Sharing out the kinetic energy in H₄³⁺ as a piece of the face-centred cubic lattice

Nuclei 1–4, each of charge 1, are fixed at (0,1,1), (1,0,1), (1,1,0) and (1,1,2), in units of 3/√2. An electron in ℝ³, at distances r₁, …, r₄ from them, has H = −½Δ − 1/r₁ − 1/r₂ − 1/r₃ − 1/r₄ in atomic units. How well do fragments of fewer than 4 nuclei bound its ground energy E from below?

Bounds are rounded outwards (lower ones down, upper ones up). Gaps, and the percentages of them closed, come from the printed bounds.

The point group C₂v makes the sites within {1,2} and {3,4} equivalent. The distances are
site | to 1 | to 2 | to 3 | to 4
1 | 0 | 3 | 3 | 3
3 | 3 | 3 | 0 | 4.24

If H is an average of Hamiltonians with charges on fewer sites, E is at least the average of their ground energies, since H's ground state is a trial state for each of these fragments. If each fragment's weight is shared among its images under C₂v, it's enough to match the total charges 2 on {1,2} and 2 on {3,4}. Single atoms do best with charge 4 each and the weights 1/2 and 1/2, which gives E ≥ −8. For more sites, a search with linear programs picks weights, and charges in steps of 0.25. Pairs are certified in spheroidal coordinates, larger fragments by Birman–Schwinger.

With nearest-neighbour pairs:
−½Δ − 2/r₁ − 2/r₃ (sites 3 apart) ≥ −2.715, weight 1
Its images average to H, so E ≥ −2.715.

With all pairs:
−½Δ − 2/r₁ − 2/r₂ (sites 3 apart) ≥ −2.715, weight 1/2
−½Δ − 2/r₃ − 2/r₄ (sites 4.24 apart) ≥ −2.479, weight 1/2
The charges add up: (1/2)(4) = 2 on {1,2}; (1/2)(4) = 2 on {3,4}. So E ≥ −(1/2)(2.715) − (1/2)(2.479) ≥ −2.597.

With triples:
−½Δ − 1.25/r₁ − 1.25/r₂ − 1.25/r₃ (sites 3, 3, 3 apart) ≥ −1.789, weight 10/19
−½Δ − 1.5/r₁ − 1.5/r₂ − 1.5/r₃ ≥ −2.294, weight 1/19
−½Δ − 1.25/r₁ − 1.5/r₃ − 1.5/r₄ (sites 3, 3, 4.24 apart) ≥ −1.986, weight 8/19
The charges add up: (10/19)(2.5) + (1/19)(3) + (8/19)(1.25) = 2 on {1,2}; (10/19)(1.25) + (1/19)(1.5) + (8/19)(3) = 2 on {3,4}. So E ≥ −(10/19)(1.789) − (1/19)(2.294) − (8/19)(1.986) ≥ −1.899.

All 4 nuclei together, with 14 Sturmian shells each, give −1.6812 ≤ E ≤ −1.6781 in 2.1 s. Gaps are measured from −1.6781.
fragments | site sets tried | lower | gap/(−E) | previous gap closed | added time
atoms | 2 | −8 | 377% | – | –
nearest-neighbour pairs | 2 | −2.715 | 62% | 84% | 0.1 s
all pairs | 3 | −2.597 | 55% | 11% | 0.1 s
triples | 2 | −1.899 | 13% | 76% | 7.0 s

By weight, the chosen pairs are 3.62 apart, against 3.21 over all 6 pairs. Searching again without one pair and its equivalents takes −2.597 to −2.715 for {1,2} and −2.715 for {3,4}. The pair bound lets each fragment choose its own state, with these uncertified moments:
state | ⟨−½Δ⟩ | ⟨1/r⟩ at 1,2 | ⟨1/r⟩ at 3,4
{1,2}, charges 2, 2 | 1.83 | 1.14 | –
{3,4}, charges 2, 2 | 1.96 | – | 1.11
all 4 | 0.44 | 0.612 | 0.448
On average they pay 1.90 of kinetic energy for 4.50 of attraction, where the real state pays 0.44 for 2.1.

The nuclei repel by at least 1.902, so the −1.899 from triples, unlike the atoms' bound, puts this geometry above −0.5, the energy of hydrogen and 3 distant bare nuclei.